Testing a 2-RDM bound against second-order perturbation theory: one B≡S bond and one lone pair of BS⁻ at 1.95 Å

BS⁻, with its nuclei 1.95 Å apart along z. We keep 8 electrons in 7 localized RHF/cc-pVDZ orbitals, and freeze the other 14. Filled in the mean field: 1 = s(B), 2 = σ(B–S), 3 = πx(B–S), 4 = πy(B–S). Empty: 5 = πx*(B–S), 6 = πy*(B–S), 7 = σ*(B–S).

H = Σ h_pq E_pq + ½ Σ (pq|rs)(E_pq E_rs − δ_qr E_ps), where E_pq = a_p†a_q + b_p†b_q, and a and b annihilate up and down electrons. Our bounds are for this finite model, defined by these rounded integrals, with h_pq = h_qp, (pq|rs) = (qp|rs) = (rs|pq) and all others zero. Repulsion integrals under 6 were replaced by their mean field. All energies are in millihartree.
h11 = −2154, h22 = −3078, h33 = −2434, h44 = −2434, h55 = −2191, h66 = −2191, h77 = −2291, h12 = −133, h17 = −189, h27 = 73, h35 = 26, h46 = 26
(11|11) = 483, (11|22) = 304, (11|33) = 223, (11|44) = 223, (11|55) = 415, (11|66) = 415, (11|77) = 352, (22|22) = 571, (22|33) = 395, (22|44) = 395, (22|55) = 368, (22|66) = 368, (22|77) = 475, (33|33) = 409, (33|44) = 368, (33|55) = 287, (33|66) = 272, (33|77) = 348, (44|44) = 409, (44|55) = 272, (44|66) = 287, (44|77) = 348, (55|55) = 442, (55|66) = 400, (55|77) = 389, (66|66) = 442, (66|77) = 389, (77|77) = 456
(12|12) = 9, (13|13) = 6, (14|14) = 6, (15|15) = 74, (16|16) = 74, (17|17) = 36, (23|23) = 40, (24|24) = 40, (25|25) = 14, (26|26) = 14, (27|27) = 104, (34|34) = 21, (35|35) = 49, (37|37) = 16, (46|46) = 49, (47|47) = 16, (56|56) = 21, (57|57) = 27, (67|67) = 27
(11|17) = −39, (11|27) = 81, (11|35) = 66, (11|46) = 66, (22|12) = 19, (22|17) = 52, (22|27) = −16, (33|17) = 35, (33|27) = −58, (33|35) = −55, (33|46) = −44, (44|17) = 35, (44|27) = −58, (44|35) = −44, (44|46) = −55, (55|12) = 17, (55|17) = 10, (55|27) = 68, (55|35) = 55, (55|46) = 45, (66|12) = 17, (66|17) = 10, (66|27) = 68, (66|35) = 45, (66|46) = 55, (77|12) = 16, (77|17) = 31, (77|27) = 25, (77|35) = 12, (77|46) = 12
(12|17) = 14, (12|27) = 16, (12|35) = 8, (12|46) = 8, (13|15) = 21, (13|25) = 6, (13|57) = 7, (14|16) = 21, (14|26) = 6, (14|67) = 7, (15|23) = 18, (15|25) = 17, (15|37) = 6, (15|57) = 22, (16|24) = 18, (16|26) = 17, (16|47) = 6, (16|67) = 22, (17|35) = −6, (17|46) = −6, (23|37) = −13, (23|57) = 21, (24|47) = −13, (24|67) = 21, (25|37) = 10, (25|57) = 15, (26|47) = 10, (26|67) = 15, (27|35) = 54, (27|46) = 54, (34|36) = −6, (34|45) = −6, (34|56) = 7, (35|46) = 39

To see why a bound on the energy E of the lowest singlet is loose, we weaken the correlation. Let F = Σ ε_p n_p, where ε is the diagonal of the Fock matrix, and replace H by F + λ(H − F). Does the bound get the energy right to second order in λ, and which conditions make it do so? The variational 2-RDM (two-electron reduced density matrix) lower bound, or bootstrap, is a semidefinite program. Its unknowns are the one- and two-body moments (expectation values), and it minimizes ⟨H⟩ under conditions that the true state meets. The moments that it finds, the minimizer, need not be those of any state. They can be taken real, and averaged over spin rotations and the changes of orbitals' signs that leave H unchanged. We start with the sum rules ⟨N⟩ = 8, ⟨E_pq N⟩ = 8⟨E_pq⟩ and ⟨S²⟩ = 0, and with ⟨O†O⟩ ≥ 0 for every O that removes two electrons (the P condition), adds two (Q) or moves one (G). At each step we try further conditions, shortlist them by their results, and from that list keep the cheapest that gains at least two thirds as much as the best, as λ → 0 when we aim at weak coupling and otherwise at λ = 1. But if we aim at weak coupling and some get the second order right, we keep the cheapest of those.

For orbital 1, say, α1 = a1†a1, β1 = b1†b1, α1′ = 1 − α1, n1 = E11, m1 = 2 − n1, S1 is its spin, and z1, s1 and d1 project on zero, single and double occupation. A configuration lists the number of electrons in each orbital. The upper bound comes from a trial state, here the lowest singlet eigenvector, at −11002.511. Its main configurations, with their weights rounded down, are 2222000 91.0%, 0222200 1.4%, 0222020 1.4%, 2211110 1.1%, 2112101 0.71%, 2121011 0.71%. Numbers are computed in floating point unless they are called proved. Proved bounds are rounded outwards. Unproved energies and gains can be off by 1 in their last digit, as we round them so that they add up. Working uses the printed numbers, an expectation value given without working uses the unrounded moments, and a 0 may be a small number rounded.

The ε_p = h_pp + Σ_i [2(pp|ii) − (pi|pi)], summed over filled i, are −192, −408, −120, −120, 356, 356 and 583. The mean-field determinant has ⟨H⟩ = −10940.
Second-order perturbation theory lowers the energy by λ² times the sum over excitations of a squared matrix element divided by the rise in F. That is 4(10² − 10·54 + 54²)/1467 ≈ 6.75 for 23→57, 4(10² − 10·54 + 54²)/1467 ≈ 6.75 for 24→67, 4·39²/952 ≈ 6.39 for 34→56, 104²/1982 ≈ 5.46 for 22→77, 74²/1096 ≈ 5.00 for 11→55, 74²/1096 ≈ 5.00 for 11→66, 49²/952 ≈ 2.52 for 33→55, 49²/952 ≈ 2.52 for 44→66 and 3.03 for the rest, which add up to 43.42.

At λ = 1, ½ and ¼, the lowest singlet's energy less the determinant's, divided by λ², is −62.511, −49.428 and −45.789. The gaps that P, Q and G leave, divided by λ², are 8.275, 2.579 and 1.618. Their limit as λ → 0 comes from another semidefinite program, for the first- and second-order changes in the moments, and is 1.122. It isn't zero, so P, Q and G get even the second-order energy wrong.

Step 1. We aim at weak coupling, and look at λ = ¼, with the lowest eigenvector there as the trial state. We show a few of the moments, rounded, in units of 10⁻⁶. We mostly pick ones that differ a lot from the trial state's, or that a test below depends on.
moment | meaning | trial state | minimizer
m1m3 | holes in s(B) times holes in πx(B–S) | 24 | 618
m1m4 | holes in s(B) times holes in πy(B–S) | 24 | 618
m1n5 | holes in s(B) times electrons in πx*(B–S) | 1521 | 2259
m1n6 | holes in s(B) times electrons in πy*(B–S) | 1521 | 2259
m2n7 | holes in σ(B–S) times electrons in σ*(B–S) | 1393 | 1602
m3n7 | holes in πx(B–S) times electrons in σ*(B–S) | 373 | 666
E72² | a pair from σ(B–S) to σ*(B–S) | −27761 | −30077
Against the trial state, the minimizer changes the terms of H that move no electrons by +0.108. Among the others, it saves most on moving a pair from σ(B–S) to σ*(B–S) (−0.060), then a pair from πx(B–S) to πx*(B–S) (−0.032), then a pair from πy(B–S) to πy*(B–S) (−0.032).
With K = n5 + n6 + n7 electrons excited, ⟨K(K − 1)⟩/⟨K⟩ would be 1 for double excitations alone. It is 1.00 in the trial state and 1.62 in the minimizer, whose excitations come in larger bunches.

To leading order, a double excitation's probability is the square of its amplitude, the moment that moves two electrons from given filled to given empty spin orbitals. So the sum of those squares, divided by half the number of excited electrons, should be at most 1 to that order. It is 0.988 in the trial state and 1.055 in the minimizer, which gets more amplitude than it pays for in excited electrons.

To find the numbered tests, we scan thousands of simple inequalities at the minimizer, and pick a few that it breaks, favouring short ones with a large estimated gain.

Erdahl's T1 condition is ⟨O†O + OO†⟩ ≥ 0 for any sum O of products of three annihilators. The three-body terms cancel.
(1) This tests the amplitude for moving two electrons from πy(B–S) and πx*(B–S) to πx(B–S) and πy*(B–S) with the T1 operators u = a1b5a6, v = a3a6b7 and w = a4a5b7, writing (u,v) for ⟨u†v + vu†⟩.
(u,u) = ⟨α1β5α6 + α1′β5′α6′⟩ = ⟨½ m1 − ¼ m1n5 − ¼ m1n6 + ¼ n5n6 − ⅓ S1·S5 + ⅓ S1·S6 − ⅓ S5·S6⟩ = ½(1655) − ¼(2259) − ¼(2259) + ¼(1155) − ⅓(−11) + ⅓(−11) − ⅓(12) = −17.25, which is already impossible
(v,v) = ⟨α3α6β7 + α3′α6′β7′⟩ = ⟨½ m3 − ¼ m3n6 − ¼ m3n7 + ¼ n6n7 + ⅓ S3·S6 − ⅓ S3·S7 − ⅓ S6·S7⟩ = ½(1222) − ¼(661) − ¼(666) + ¼(681) + ⅓(−36) − ⅓(4) − ⅓(−10) = 439.5
(w,w) = ⟨α4α5β7 + α4′α5′β7′⟩ = ⟨½ m4 − ¼ m4n5 − ¼ m4n7 + ¼ n5n7 + ⅓ S4·S5 − ⅓ S4·S7 − ⅓ S5·S7⟩ = ½(1222) − ¼(661) − ¼(666) + ¼(681) + ⅓(−36) − ⅓(4) − ⅓(−10) = 439.5
(u,v) = ⟨−a3†b7†b5a1⟩ = ⟨−⅓ E31E75 − ⅙ E71E35⟩ = −⅓(−60) − ⅙(−389) ≈ 85
(u,w) = 0
(v,w) = ⟨a3†a6†a5a4⟩ = ⟨⅙ E34E65 − ⅙ E64E35⟩ = ⅙(−818) − ⅙(1782) ≈ −433
For O = u − v − w, (O,O) = −17.25 + 439.5 + 439.5 − 2(85) − 2(0) + 2(−433) ≈ −174, which is impossible. The trial state gives 142.

(2) An odd number of electrons in σ(B–S), πx(B–S) and σ*(B–S) leaves a net spin. With Y = m2 + m3 − n7 − 1 and T = S2 + S3 + S7, Y + 2Tz is odd, so its square is at least 1, and averaging over rotations gives 3Y² + 4T² ≥ 3.
⟨Y²⟩ = ⟨1 − m2 − m3 + 3 n7 + 2 z2 + 2 z3 + 2 d7 + 2 m2m3 − 2 m2n7 − 2 m3n7⟩ = 1000000 − 1107 − 1222 + 3(1220) + 2(262) + 2(260) + 2(328) + 2(324) − 2(1602) − 2(666) = 999143
⟨T²⟩ = ⟨¾ s2 + ¾ s3 + ¾ s7 + 2 S2·S3 + 2 S2·S7 + 2 S3·S7⟩ = ¾(584) + ¾(702) + ¾(563) + 2(−65) + 2(−391) + 2(4) ≈ 483
⟨3Y² + 4T² − 3⟩ = 3(999143) + 4(483) − 3000000 = −639, which is impossible. The trial state gives 1502.

T2 is like T1, but for products of a creator followed by two annihilators. T2′ extends T2 by letting each of its two squares add its own single annihilators, on any of the same orbitals, to O. Braces limit O to some orbitals. Three sets in braces give the orbitals for each of O's three factors. Doublet or quartet limits O to that spin.
A condition's cost is its number of Lagrange multipliers: one for an equation or inequality, and r(r + 1)/2 for each spin block with r rows, which makes 3724 for P, Q and G.
Several candidates are chosen in advance, with each factor on all the filled or all the empty orbitals. They include two blocks of T2′ that we already expect, together, to get the second order right. To search for good orbitals for another condition, we estimate the gains of many choices at the λ that we look at, solve with up to three of the most promising, and list the best at that λ. Other candidates may just take the orbitals of a numbered test. In all we solve with 18 conditions, and list 13.
condition | cost | gap/λ² at 1 | at ½ | at ¼ | as λ → 0
(1) with any coefficients | 6 | 8.231 | 2.449 | 1.533 | 1.111
(2) for every choice of orbitals | 35 | 8.259 | 2.514 | 1.591 | 1.122
quartet T1 | 630 | 6.524 | 1.749 | 1.229 | 1.017
T1 on {1,2,3,4}{5,6,7}{5,6,7} | 744 | 7.487 | 2.099 | 1.258 | 0.873
T2 on {1,2,3,4}†{5,6,7}{5,6,7} | 744 | 8.275 | 2.579 | 1.618 | 1.122
quartet T2 on {1,2,4,6,7} | 1275 | 6.594 | 1.927 | 1.197 | 0.836
quartet T2 on {1,2,3,5,7} | 1275 | 6.594 | 1.927 | 1.197 | 0.836
T1 on {4,6}{1,2,3,7}{1,2,5,7} | 1291 | 5.389 | 1.552 | 1.073 | 0.917
T2′ on {1,2,3,4}†{5,6,7}{5,6,7} | 1353 | 7.402 | 1.943 | 0.978 | 0.357
T2′ on {3,4,5,6}†{3,4}{3,4,5,6} | 1806 | 7.915 | 2.349 | 1.432 | 0.985
T2′ on {5,6,7}†{1,2,3,4}{1,2,3,4} | 2124 | 8.165 | 2.143 | 0.981 | 0.269
T2 on {5,6,7}†{1,2,3,4}{5,6,7} | 3294 | 7.755 | 1.838 | 1.051 | 0.832
T2′ on {1,2,3,4}†{5,6,7}{5,6,7} plus T2′ on {5,6,7}†{1,2,3,4}{1,2,3,4} | 3477 | 7.400 | 1.737 | 0.750 | 0.000
The cheapest that gets the second order right, to these digits, is T2′ on {1,2,3,4}†{5,6,7}{5,6,7} plus T2′ on {5,6,7}†{1,2,3,4}{1,2,3,4}. We keep T2′ on {1,2,3,4}†{5,6,7}{5,6,7} plus T2′ on {5,6,7}†{1,2,3,4}{1,2,3,4}.

Step 2. We aim at full strength, and look at λ = 1. The unit is now 10⁻⁴.
moment | meaning | trial state | minimizer
z1 | s(B) empty | 311 | 367
m1m3 | holes in s(B) times holes in πx(B–S) | 38 | 499
m1n5 | holes in s(B) times electrons in πx*(B–S) | 644 | 1224
n5n6 | electrons in πx*(B–S) times electrons in πy*(B–S) | 179 | 797
E72² | a pair from σ(B–S) to σ*(B–S) | −1272 | −1588
Against the trial state, the minimizer changes the terms of H that move no electrons by +11.65. Among the others, it saves most on moving a pair from σ(B–S) to σ*(B–S) (−3.29), then two electrons from πx(B–S) and πy(B–S) to πx*(B–S) and πy*(B–S) (−2.58), then an electron from s(B) to σ*(B–S) (−1.92).
⟨K(K − 1)⟩/⟨K⟩ is 2.01, against 1.03 in the trial state.

(3) This tests the amplitude for moving an electron from s(B) to σ*(B–S) with the T2′ operators u = a1E15, v = m1a5 and w = E75a1.
(u,u) = ⟨m1 − z1 − 2 S1·S5⟩ = 801 − 367 − 2(28) = 378
(v,v) = ⟨m1 + 2 z1⟩ = 801 + 2(367) = 1535
(w,w) = ⟨n5 − ½ m1n5 + ½ m1n7 − ½ n5n7 − 2 S5·S7⟩ = 912 − ½(1224) + ½(315) − ½(341) − 2(−35) = 357
(u,v) = ⟨½ m1 + z1⟩ = ½(801) + 367 = 767.5
(u,w) = ⟨½ E71m1 + E51E75⟩ = ½(−37) + (−178) = −196.5
(v,w) = ⟨−½ E71m1 + ½ E51E75⟩ = −½(−37) + ½(−178) = −70.5
For O = 6u − 3v + 2w, (O,O) = 36(378) + 9(1535) + 4(357) − 36(767.5) + 24(−196.5) − 12(−70.5) = −2649, which is impossible. The trial state gives 1850.

(4) An odd number of electrons in s(B), πx*(B–S) and πy*(B–S) leaves a net spin. With Y = m1 − n5 − n6 + 1 and T = S1 − S5 − S6, Y + 2Tz is odd, so 3Y² + 4T² ≥ 3.
⟨Y²⟩ = ⟨1 + 3 m1 − n5 − n6 + 2 z1 + 2 d5 + 2 d6 − 2 m1n5 − 2 m1n6 + 2 n5n6⟩ = 10000 + 3(801) − 912 − 912 + 2(367) + 2(329) + 2(329) − 2(1224) − 2(1224) + 2(797) = 9327
⟨T²⟩ = ⟨¾ s1 + ¾ s5 + ¾ s6 − 2 S1·S5 − 2 S1·S6 + 2 S5·S6⟩ = ¾(67) + ¾(254) + ¾(254) − 2(28) − 2(28) + 2(12) ≈ 343
⟨3Y² + 4T² − 3⟩ = 3(9327) + 4(343) − 30000 = −647, which is impossible. The trial state gives 1469.

We can ask that a few orbitals have a positive reduced density matrix, with only the electron numbers and spins that the other orbitals can complete. Its higher moments are new unknowns, shared with any other condition on those orbitals.
We solve with 10 conditions, and list 7.
condition | cost | gap/λ² at 1 | at ½ | at ¼ | as λ → 0
density matrix of {1,5,7} | 105 | 7.141 | 1.714 | 0.747 | 0.000
density matrix of {1,5,6} | 105 | 6.406 | 1.539 | 0.701 | 0.000
T1 on {1,2,3,4}{5,6,7}{5,6,7} | 744 | 6.941 | 1.512 | 0.677 | 0.000
density matrices of {1,2,5,6} and {1,5,6,7} | 1804 | 4.410 | 1.073 | 0.514 | 0.000
T2′ on {1,5,6,7} | 2928 | 5.429 | 1.488 | 0.705 | 0.000
doublet T2 on {1,3,4,5,6}†{1,3,5,6}{1,3,5,6} | 3240 | 6.437 | 1.591 | 0.714 | 0.000
T2 on {1,2,3,4}†{1,2,3,4}{5,6,7} | 5832 | 7.062 | 1.378 | 0.577 | 0.000
We keep the density matrices of {1,2,5,6} and {1,5,6,7}.

Step 3. We aim at full strength, and look at λ = 1.
moment | meaning | trial state | minimizer
d7 | σ*(B–S) doubly occupied | 58 | 95
n5 | electrons in πx*(B–S) | 700 | 832
n6 | electrons in πy*(B–S) | 700 | 832
m2n7 | holes in σ(B–S) times electrons in σ*(B–S) | 339 | 453
E72² | a pair from σ(B–S) to σ*(B–S) | −1272 | −1428
Against the trial state, the minimizer changes the terms of H that move no electrons by +9.76. Among the others, it saves most on moving a pair from σ(B–S) to σ*(B–S) (−1.62), then two electrons from πx(B–S) and πy(B–S) to πx*(B–S) and πy*(B–S) (−1.56), then an electron from πx(B–S) to πx*(B–S) (−1.39).
⟨K(K − 1)⟩/⟨K⟩ is 1.30, against 1.03 in the trial state.

(5) This tests the amplitude for moving an electron from s(B) to σ(B–S) with the T2 operators u = b1†a1a2, v = b7†a1a7 and w = b7†a2a7.
(u,u) = ⟨α1β1′α2 + α1′β1α2′⟩ = ⟨½ m1 − z1 + ⅔ S1·S2⟩ = ½(768) − 347 + ⅔(−3) = 35
(v,v) = ⟨α1α7β7′ + α1′α7′β7⟩ = ⟨½ n7 − d7 + ⅔ S1·S7⟩ = ½(370) − 95 + ⅔(−29) ≈ 71
(w,w) = ⟨α2α7β7′ + α2′α7′β7⟩ = ⟨½ n7 − d7 + ⅔ S2·S7⟩ = ½(370) − 95 + ⅔(−100) ≈ 23.3
(u,v) = ⟨−a2†b7†b1a7⟩ = ⟨−⅙ E21n7 − ⅓ E71E27⟩ = −⅙(75) − ⅓(−185) ≈ 49
(u,w) = ⟨a1†b7†b1a7⟩ = ⟨−⅔ S1·S7⟩ = −⅔(−29) ≈ 19.3
(v,w) = ⟨a2†a1α7 − a2†a1β7⟩ = ⟨−⅙ E21n7 − ⅓ E71E27⟩ = −⅙(75) − ⅓(−185) ≈ 49
For O = u − v + w, (O,O) = 35 + 71 + 23.3 − 2(49) + 2(19.3) − 2(49) = −28.1, which is impossible. The trial state gives 30.

(6) An odd number of electrons in s(B), σ(B–S) and σ*(B–S) leaves a net spin. With Y = m1 + m2 − n7 − 1 and T = S1 + S2 + S7, Y + 2Tz is odd, so 3Y² + 4T² ≥ 3.
⟨Y²⟩ = ⟨1 − m1 − m2 + 3 n7 + 2 z1 + 2 z2 + 2 d7 + 2 m1m2 − 2 m1n7 − 2 m2n7⟩ = 10000 − 768 − 296 + 3(370) + 2(347) + 2(59) + 2(95) + 2(63) − 2(211) − 2(453) = 9846
⟨T²⟩ = ⟨¾ s1 + ¾ s2 + ¾ s7 + 2 S1·S2 + 2 S1·S7 + 2 S2·S7⟩ = ¾(73) + ¾(179) + ¾(180) + 2(−3) + 2(−29) + 2(−100) = 60
⟨3Y² + 4T² − 3⟩ = 3(9846) + 4(60) − 30000 = −222, which is impossible. The trial state gives 216.

We solve with 10 conditions, and list 6.
condition | cost | gap/λ² at 1 | at ½ | at ¼ | as λ → 0
(5) with any coefficients | 6 | 4.355 | 1.071 | 0.514 | 0.000
(6) for every choice of orbitals | 35 | 4.363 | 1.073 | 0.514 | 0.000
density matrix of {1,2,5,7} | 902 | 3.580 | 0.834 | 0.392 | 0.000
quartet T2 on {1,2,3,5,6,7} | 4095 | 3.567 | 0.832 | 0.403 | 0.000
quartet T2 on {1,2,3,4,5,6,7}†{1,3,5,6,7}{2,3,5,6,7} | 5565 | 3.107 | 0.740 | 0.370 | 0.000
T2 on {1,2,3,4}†{1,2,3,4}{5,6,7} | 5832 | 4.314 | 0.928 | 0.374 | 0.000
We keep quartet T2 on {1,2,3,4,5,6,7}†{1,3,5,6,7}{2,3,5,6,7}.

Step 4. We aim at full strength, and look at λ = 1.
moment | meaning | trial state | minimizer
m4 | holes in πy(B–S) | 399 | 474
n5 | electrons in πx*(B–S) | 700 | 802
m1m4 | holes in s(B) times holes in πy(B–S) | 38 | 140
E64 | an electron from πy(B–S) to πy*(B–S) | 814 | 865
E72E64 | electrons from σ(B–S) to σ*(B–S) and from πy(B–S) to πy*(B–S) | −1592 | −1684
Against the trial state, the minimizer changes the terms of H that move no electrons by +7.65. Among the others, it saves most on moving an electron from πy(B–S) to πy*(B–S) (−1.16), then two electrons from σ(B–S) and πy(B–S) to πy*(B–S) and σ*(B–S) (−1.15), then an electron from πx(B–S) to πx*(B–S) (−1.12).
⟨K(K − 1)⟩/⟨K⟩ is 1.22, against 1.03 in the trial state.

condition | cost | gap/λ² at 1 | at ½ | at ¼ | as λ → 0
quartet T1 | 630 | 2.992 | 0.719 | 0.357 | 0.000
T1 on {1,2,3,4}{1,2,3,4}{5,6,7} | 1347 | 3.076 | 0.720 | 0.361 | 0.000
T2 on {5,6,7}†{1,2,3,4}{5,6,7} | 3294 | 3.100 | 0.732 | 0.365 | 0.000
T2 on {1,2,4,6,7} | 9150 | 2.561 | 0.572 | 0.251 | 0.000
quartet T2 | 10878 | 2.504 | 0.483 | 0.181 | 0.000
We keep T2 on {1,2,4,6,7}.

At λ = 1 the gap is now 2.561, and the error in the second-order energy has gone from 1.122 to 0.000. Leaving out each addition in turn would lose 0.068, 0.331, 0.974 and 0.546 at λ = 1. For comparison, P, Q and G would leave 3.277 with all of T1 at a cost of 6958, or 0.398 with all of T2′ at a cost of 74781.

For the conditions that we kept, the Lagrange multipliers write H as a constant plus terms with nonnegative expectation values (a sum-of-squares certificate, too long to print). Rounding them and the trial state, checking in exact arithmetic and rounding the result outwards proves −11005.072 ≤ E ≤ −11002.510.
Evaluating the certificate in the trial state shows where the remaining gap is, rounded so as to add up: 0.072 in P, 0.383 in Q, 0.933 in G, 0.136 in T2′ on {1,2,3,4}†{5,6,7}{5,6,7} plus T2′ on {5,6,7}†{1,2,3,4}{1,2,3,4}, 0.260 in the density matrices of {1,2,5,6} and {1,5,6,7}, 0.439 in quartet T2 on {1,2,3,4,5,6,7}†{1,3,5,6,7}{2,3,5,6,7} and 0.338 in T2 on {1,2,4,6,7}.